19 + 3 unequal charges on the sphere S² with the logarithmic repulsion −ln r

22 classical particles lie on the unit sphere in ℝ³: 19 of kind A with charge q = 1 and 3 of kind B with charge q = 2. A pair at chord distance r has the energy qq′ times −ln r. Enclose the lowest total energy E₀.

Bounds are rounded outwards (lower ones down, upper ones up). Unless stated otherwise, gaps come from the printed bounds, and shares of the gap are rounded so that they add up.

With t = x·y = 1 − r²/2, two unit charges have f(t) = −½ ln(2 − 2t). The zonal polynomials of S² are P₁ = t, P₂ = (3t² − 1)/2, P₃ = (5t³ − 3t)/2, P₄ = (35t⁴ − 30t² + 3)/8, … By the addition theorem, Σ_ij z_i z_j P_k(t_ij) ≥ 0 for any weights z.

First take z = q. Then any h = Σ c_k P_k ≤ f with c₁, c₂, … ≥ 0 gives E₀ ≥ [625c₀ − 31h(1)]/2, as Σq = 25 and Σq² = 31. That is the Delsarte–Yudin problem for M = 625/31 ≈ 20.161 equal particles. If their low multipoles vanished, a particle's partners would have Σ t^j = M⟨t^j⟩ − 1, with the uniform average ⟨t^j⟩, that is −1, 5.7204, −1, 3.0323, −1, 1.8802, … The best h of degree m touches f at the nodes t of their Gauss or Radau rule, with weights w, and proves 15.5 Σ w f. The table skips some m, and uses the unrounded t and w.
m | t (w) | f(t) | lower bound
1 | −0.052 (19.16) | −0.3720 | −110.5
2 | −1 (4.75), 0.260 (14.41) | −0.6931, −0.1961 | −94.9
3 | −0.606 (9.41), 0.482 (9.75) | −0.5834, −0.01759 | −87.76
4 | −1 (2.06), −0.347 (9.54), 0.577 (7.56) | −0.6931, −0.4954, 0.08372 | −85.56
5 | −0.800 (4.97), −0.105 (8.16), 0.637 (6.03) | −0.6405, −0.3967, 0.1600 | −84.595
7 | −0.985 (1.16), −0.641 (5.45), 0.008 (7.11), 0.657 (5.44) | −0.6894, −0.5944, −0.3426, 0.1890 | −84.371

A single h touches f at the same t for all pairs, whatever their charges. Instead give pairs of the kinds a and b their own h_ab = c_ab + Σ G_k[a, b] P_k ≤ f. If the matrices G_k are positive semidefinite, each multipole term T_k = ½ Σ_ij q_i q_j G_k[a_i, a_j] P_k(t_ij) is nonnegative, and E is a constant plus Σ_pairs qq′(f − h_ab) + Σ T_k. A certificate of degree 4, checked in interval arithmetic, is
h_AA = −0.23145 + 0.6551 P₁ + 0.2741 P₂ + 0.1228 P₃ + 0.0421 P₄
h_AB = −0.23565 + 0.6365 P₁ + 0.2507 P₂ + 0.0993 P₃ + 0.0276 P₄
h_BB = −0.24145 + 0.6185 P₁ + 0.2293 P₂ + 0.0806 P₃ + 0.0181 P₄
The G_k pass an exact positivity test, with determinants 4.7×10⁻⁵, 6.4×10⁻⁷, 3.7×10⁻⁵, 2.5×10⁻⁷. The constant is qq′c_ab for each pair, less ½q² Σ_k G_k[a, a] for each particle:
E₀ ≥ 171 × (−0.23145) + 114 × (−0.23565) + 12 × (−0.24145) − 9.5 × 1.0941 − 6 × 0.9465 = −85.4124.

Semidefinite programs give the best certificates. The middle columns are the dual optimum's nearest shell with at least 0.05 partners, as t (partners), and are uncertified.
degree | A around A | A around B | B around B | lower bound | seconds
1 | −0.031 (18) | −0.076 (19) | −0.123 (2) | −110.5 | 0.05
2 | 0.289 (13.79) | 0.225 (13.43) | 0.156 (2) | −94.8 | 0.07
4 | 0.619 (7.24) | 0.517 (6.9) | 0.409 (1.44) | −85.38 | 0.1
6 | 0.716 (4.74) | 0.566 (6.31) | 0.412 (0.99) | −84.053 | 0.3
8 | 0.72 (4.47) | 0.601 (5.81) | 0.462 (0.52) | −83.9460 | 0.5
13 | 0.723 (4.3) | 0.598 (6.34) | 0.455 (0.16) | −83.9403 | 0.6
22 | 0.723 (4.3) | 0.598 (6.32) | 0.456 (0.18) | −83.9400 | 1.1

The best of 800 numerical descents (point group C3v) has its nearest pairs in these ranges (up to four in a row).
pairs | t (partners) | energy of all such pairs
A around A | 0.77 to 0.69 (3.79), 0.61 (0.32), 0.4 (0.32), 0.33 (0.32) | −45.74956
A around B | 0.62 to 0.58 (6), 0.46 (1), 0.01 to −0.04 (5), −0.42 (1) | −32.72918
B around B | −0.23 (2) | −5.40098
So −83.9400 ≤ E₀ ≤ −83.8797. Relative to the correlation energy (the 26.52 saved over random positions), the gap is 1.9% with a single h of degree 7, and with matrices 100% at degree 1, 41% at 2, 5.7% at 4, 0.65% at 6, 0.25% at 8, 0.23% at 13 and 0.23% at 22.

From unrounded values, the last gap comes from f − h on AA pairs (25%), T₇ (18%), T₆ (15%), f − h on AB pairs (12%) and other terms, each no larger (30% in all). In the degree-22 certificate, the top eigenvectors of G₁, G₂, …, times the charges, weight a B 1.92, 1.75, 1.5, 1.16, 0.71, 0.12 times as much as an A, against the charge ratio 2.